Random isotopes in a harmonic three-leg ladder: the zero-point energy

Atoms of mass 1 on the infinite three-leg ladder (A sites on the middle leg, B sites on the outer two) have one displacement x each. An A site (1/3 of all) has 2 middle bonds and 2 rung bonds, and a B site has 2 outer bonds and 1 rung bond. A bond costs ½K(x_i − x_j)², with K = 2 (middle), 2 (outer) and 1 (rung), and each site has a tether x². Independently, with probability 1/2, each A atom has its mass multiplied by 2.
Bound the quantum ground-state energy per atom, e, with ħ = 1.

Bounds and ranges, including those in percent, are rounded outwards (lower ends down, upper ends up). Gaps and other percentages come from the printed bounds.

Let ξ = 1 or 1/2 be the factor on an A atom's inverse mass, so that ξ_k = ⟨ξᵏ⟩ = 3/4, 5/8, 9/16, 17/32. With D the force-constant matrix in mass-weighted coordinates, e = ½ tr √D per atom. This is 1.320079 to 1.320080 if every ξ = 1, and 1.185256 to 1.185257 if every ξ = 1/2. It is jointly concave in the ξ's and, as a trace norm, jointly convex in their square roots. By Jensen's inequality, the uniform crystal with ξ = 3/4 gives e ≤ 1.25838, and that with ξ = 0.7285 ≤ ⟨√ξ⟩² gives e ≥ 1.25261. With Φ the force constants, D has the spectrum of D′ = √Φ M⁻¹ √Φ, which is linear in the ξ's. Raising one ξ lowers D′^(−1/2), and with it the slope of e in any other, so e is also concave in the probability. Two pure domains thus give e ≥ 1/2 × 1.320079 + 1/2 × 1.185256 ≥ 1.25266.

At most μ₀ = 1 mode per atom can have ω > 0. The moments μ_k = tr Dᵏ per atom are sums over closed walks on the atoms. Staying has the weight 8/m on A and 7/m on B, and stepping along a bond −K/m. Using one A atom j times brings a factor ξ_j:
μ₁ = 14/3 + (8/3)ξ₁ = 20/3
μ₂ = 38 + (4/3)ξ₁ + (64/3)ξ₂ + (8/3)ξ₁² = 323/6
μ₃ = 1022/3 + 14ξ₁ + 16ξ₂ + (512/3)ξ₃ + 64ξ₁ξ₂ = 2923/6
μ₄ = 9698/3 + 152ξ₁ + 152ξ₂ + (64/3)ξ₁² + (512/3)ξ₃ + (64/3)ξ₁ξ₂ + (4096/3)ξ₄ + (2048/3)ξ₁ξ₃ + 352ξ₂² + (64/3)ξ₁²ξ₂ = 4718

Now 2e sums ω over the modes, and μ_k sums ω²ᵏ. By Hölder's inequality, e ≤ ½√(μ₀μ₁) ≤ 1.2910 and e ≥ ½√(μ₁³/μ₂) ≥ 1.1730. Polynomials that are nonnegative for ω ≥ 0 and have no odd power beyond ω, summed over the modes, do better:
(ω − 2)²(ω − 3)²(ω² + 10ω + 31) = ω⁶ − 32ω⁴ + 583ω² − 1500ω + 1116 ≥ 0, so 3000e ≤ 1116μ₀ + 583μ₁ − 32μ₂ + μ₃, or e ≤ 1.2558.
ω(ω − 2)²(ω − 3)²(31ω³ + 310ω² + 1111ω + 1500) = 31ω⁸ − 842ω⁶ + 8623ω⁴ − 50004ω² + 54000ω ≥ 0, so 108000e ≥ 50004μ₁ − 8623μ₂ + 842μ₃ − 31μ₄, or e ≥ 1.2323.

Such polynomials with n double roots need the moments up to μ_2n, and the best roots are Gauss nodes. The moments are exact, from an expansion in the fluctuations of ξ with the listed number of terms.
n | μ_2n/μ_(2n−1) | terms | e ≥ | e ≤ | gap/upper bound | seconds from n − 1 to n
2 | 9.68 | 263 | 1.2407 | 1.2554 | 1.2% | 0.003
3 | 10.4 | 824 | 1.2501 | 1.2532 | 0.25% | 0.004
4 | 10.8 | 2182 | 1.25213 | 1.25284 | 0.057% | 0.006
5 | 11.1 | 5262 | 1.252637 | 1.252787 | 0.012% | 0.01
6 | 11.3 | 12016 | 1.252748 | 1.252779 | 0.0025% | 0.03
7 | 11.5 | 26416 | 1.252770 | 1.252778 | 0.00064% | 0.06
In all, 1.252770 ≤ e ≤ 1.252778.

The random mixture lies 0.008% to 0.009% above two pure domains, so zero-point motion strictly favours demixing. At other probabilities, with n = 12:
probability | μ₁ | μ₂ | e ≥ | e ≤ | excess over domains
0.1 | 7.2 | 9211/150 | 1.306636 | 1.306637 | 0.002% to 0.004%
0.25 | 7 | 1405/24 | 1.286455 | 1.286456 | 0.006% to 0.007%
0.75 | 19/3 | 1181/24 | 1.219043 | 1.219044 | 0.006% to 0.007%
0.9 | 92/15 | 6971/150 | 1.198778 | 1.198779 | 0.003% to 0.004%